A correlation in the Ising antiferromagnet in a field on the hyperkagome lattice

The infinite hyperkagome lattice has sites A to F in each cell (x,y,z). The bonds are A–B(1,0,0), A–C, A–D, A–F(0,0,−1), B–C, B–E, B–F(−1,0,−1), C–D, C–E, D–E(0,−1,0), D–F, E–F(0,1,0) and their translates, where a bare letter means cell 0. Each site has a spin + or −, and δᵢⱼ is 1 for equal spins and 0 otherwise, while uᵢ is 1 for + and 0 for −. The Boltzmann weight has a factor (3/5)^δᵢⱼ for each bond and 2^uᵢ for each site. Up to a shift of the energy's zero, that is H = −ΣJσᵢσⱼ − hΣσᵢ with βJ = −0.255 and βh = 0.347. Bound ⟨δᵢⱼ⟩ on sites B and C, averaged over the lattice's symmetries, in any periodic Gibbs state.

Bounds are rounded outwards (lower ones down, upper ones up), and the gaps between them come from the printed numbers.

Averaging over lattice symmetries keeps a state Gibbs. In a Gibbs state any finite set of free sites has Boltzmann probabilities given its boundary (the Dobrushin–Lanford–Ruelle equations), but the boundary's distribution is unknown. So any quantity's average lies between its least and greatest conditional mean, and terms that average to zero by symmetry may be added to it first. The tables give these conditional means, with one boundary state for each distinct row of means, and in each ⟨X⟩ is the wanted average.

Let site 0 = A be free, with the boundary 1 = B(1,0,0), 2 = C, 3 = D, 4 = F(0,0,−1). Take X = (δ₀₁ + δ₀₂ + δ₀₃ + δ₀₄)/4, Y = (δ₁₄ + δ₂₃)/2, V = u₀ and W = (u₁ + u₂ + u₃ + u₄)/4. By symmetry ⟨X⟩ = ⟨Y⟩ and ⟨V⟩ = ⟨W⟩.
boundary | odds +:− | X | Y | V | W | X − (3/11)(X − Y) + (1/16)(V − W) | X − (1/12)(V − W)
++++ | 162:625 | 162/787 | 1 | 162/787 | 1 | 0.372798 | 0.272
+++− | 18:25 | 79/172 | 1/2 | 18/43 | 3/4 | 0.450 | 335/688
++−− | 2:1 | 1/2 | 0 | 2/3 | 1/2 | 0.374 | 0.486
+−−+ | 2:1 | 1/2 | 1 | 2/3 | 1/2 | 0.647 | 0.486
+−−− | 50:9 | 77/236 | 1/2 | 50/59 | 1/4 | 0.411 | 0.276
−−−− | 1250:81 | 81/1331 | 1 | 0.939 | 0 | 0.376 | −0.017
X − (3/11)(X − Y) + (1/16)(V − W) is least at ++++, so ⟨X⟩ ≥ 0.3727. X − (1/12)(V − W) is greatest at +++−, so ⟨X⟩ ≤ 335/688.

Let sites 0 = A and 1 = B(1,0,0) be free, with the boundary 2 = C, 3 = D, 4 = F(0,0,−1), 5 = C(1,0,0), 6 = E(1,0,0). Take X = δ₀₁, Y = (δ₀₂ + δ₀₃ + δ₀₄ + δ₁₄ + δ₁₅ + δ₁₆ + δ₂₃ + δ₅₆)/8, V = (δ₂₃ + δ₅₆)/2 and W = (δ₀₄ + δ₁₄)/2. By symmetry ⟨X⟩ = ⟨Y⟩, ⟨X⟩ = ⟨V⟩ and ⟨X⟩ = ⟨W⟩.
boundary | odds ++:+−:−+:−− | X | Y | V | W | X − (25/52)(X − Y) + (1/95)(X − V) − (7/61)(X − W) | X − (21/25)(X − Y) + (9/43)(X − V)
+++++ | 2916:11250:11250:15625 | 0.452 | 0.509 | 1 | 0.345 | 0.461 | 0.385
++++− | 324:450:1250:625 | 0.358 | 0.434 | 1/2 | 0.443 | 0.403 | 0.392
+++−− | 324:162:1250:225 | 0.27996 | 0.49261 | 1 | 0.52524 | 0.40276 | 0.308
++−++ | 36:50:50:25 | 61/161 | 102/161 | 1 | 75/161 | 0.505 | 0.4628
++−+− | 36:18:50:9 | 45/113 | 105/226 | 1/2 | 43/113 | 0.427 | 0.433
++−−− | 900:162:1250:81 | 0.410 | 0.469 | 1 | 0.329 | 0.423 | 0.336
+−++− | 36:50:50:25 | 61/161 | 247/644 | 0 | 86/161 | 0.403 | 0.462
+−+−− | 36:18:50:9 | 45/113 | 105/226 | 1/2 | 70/113 | 0.454 | 0.433
+−−+− | 100:50:50:9 | 109/209 | 67/209 | 0 | 59/209 | 0.403 | 0.462
+−−−− | 2500:450:1250:81 | 0.6029 | 0.3354 | 1/2 | 0.2175 | 0.431 | 0.400
−−+−− | 100:50:50:9 | 109/209 | 477/836 | 1 | 150/209 | 0.563 | 0.4626
−−−−− | 62500:11250:11250:729 | 0.738 | 0.355 | 1 | 0.140 | 0.482 | 0.361
X − (25/52)(X − Y) + (1/95)(X − V) − (7/61)(X − W) is least at +++−−, so ⟨X⟩ ≥ 0.4027. X − (21/25)(X − Y) + (9/43)(X − V) is greatest at ++−++, so ⟨X⟩ ≤ 0.4628.

Let sites 0 = F(0,0,−1), 1 = A and 2 = B(1,0,0) be free, with the boundary 3 = D(0,0,−1), 4 = E(0,−1,−1), 5 = C, 6 = D, 7 = C(1,0,0), 8 = E(1,0,0). Take X = (δ₀₁ + δ₀₂ + δ₁₂)/3, Y = (δ₀₃ + δ₀₄ + δ₁₅ + δ₁₆ + δ₂₇ + δ₂₈)/6 and V = (δ₃₄ + δ₅₆ + δ₇₈)/3. By symmetry ⟨X⟩ = ⟨Y⟩ and ⟨Y⟩ = ⟨V⟩.
boundary | X | Y | V | X − (8/21)(X − Y) − (3/31)(Y − V) | X − (7/15)(X − Y) − (1/29)(Y − V)
++++++ | 0.4116 | 0.4493 | 1 | 0.479 | 0.4482
+++++− | 0.398 | 0.435 | 2/3 | 0.435 | 0.423
++++−− | 0.388 | 0.293 | 1 | 0.420 | 0.368
+++−+− | 0.4050 | 0.4523 | 1/3 | 0.4115 | 0.423
+++−−− | 0.410 | 0.328 | 2/3 | 0.412 | 0.383
++−−−− | 0.4277 | 0.2144 | 1 | 0.422 | 0.355
+−+−+− | 77/177 | 1/2 | 0 | 0.41139 | 0.448
+−+−−− | 0.4596 | 0.3965 | 1/3 | 0.429 | 0.428
+−−−−− | 0.503 | 0.310 | 2/3 | 0.464 | 0.425
−−−−−− | 0.575 | 0.247 | 1 | 0.523 | 0.448
X − (8/21)(X − Y) − (3/31)(Y − V) is least at +−+−+−, so ⟨X⟩ ≥ 0.4113. X − (7/15)(X − Y) − (1/29)(Y − V) is greatest at ++++++, so ⟨X⟩ ≤ 0.4482.

Using every such identity gives a linear program for the boundary states' probabilities. Each row below adds one set of free sites, which replaces any that it contains. Gaps are relative to |⟨δᵢⱼ⟩ − 1/2|, the distance from random states, which is 0.0791 at the last row's midpoint.
region added | unknowns | ⟨δᵢⱼ⟩ ≥ | ⟨δᵢⱼ⟩ ≤ | gap | time
each single site | 7 | 0.373 | 0.487 | 144% | <0.01 s
A, B(1,0,0) | 20 | 0.407 | 0.449 | 53% | 0.01 s
F(0,0,−1), A, B(1,0,0) | 16 | 0.412 | 0.449 | 47% | <0.01 s
A, C, B(1,0,0) | 52 | 0.412 | 0.433 | 27% | 0.03 s
A, C, D, B(1,0,0) | 128 | 0.4169 | 0.4258 | 11% | 0.07 s
F(0,0,−1), A, C, D, B(1,0,0) | 76 | 0.4172 | 0.4254 | 10% | 0.03 s
F(0,0,−1), A, B, C, E, B(1,0,0) | 348 | 0.4195 | 0.4226 | 3.9% | 0.6 s
F(0,0,−1), A, B, C, D, E, B(1,0,0) | 528 | 0.4196 | 0.4225 | 3.7% | 3 s
F(0,0,−1), A, C, A(1,0,0), B(1,0,0), C(1,0,0), D(1,0,0), B(2,0,0) | 1,584 | 0.4198 | 0.4220 | 2.8% | 43 s

In row 6, the range is [0.3568, 0.4415] from one region and its own symmetries alone, [0.3696, 0.4268] with identities between single sites and [0.4172, 0.4254] with those between pairs. The largest shifts, in total variation, that each neighbour alone can cause in a site's distribution sum to as much as 4×32/129 ≈ 0.992, so Dobrushin's criterion proves the Gibbs state unique. With the weight (3/5)^(δᵢⱼ) changed to w^(δᵢⱼ), row 6 gives [0.3457, 0.3606] at w = 1/4, [0.3682, 0.3833] at w = 2/5, [0.4644, 0.4668] at w = 3/4 and [0.4931, 0.4939] at w = 5/6.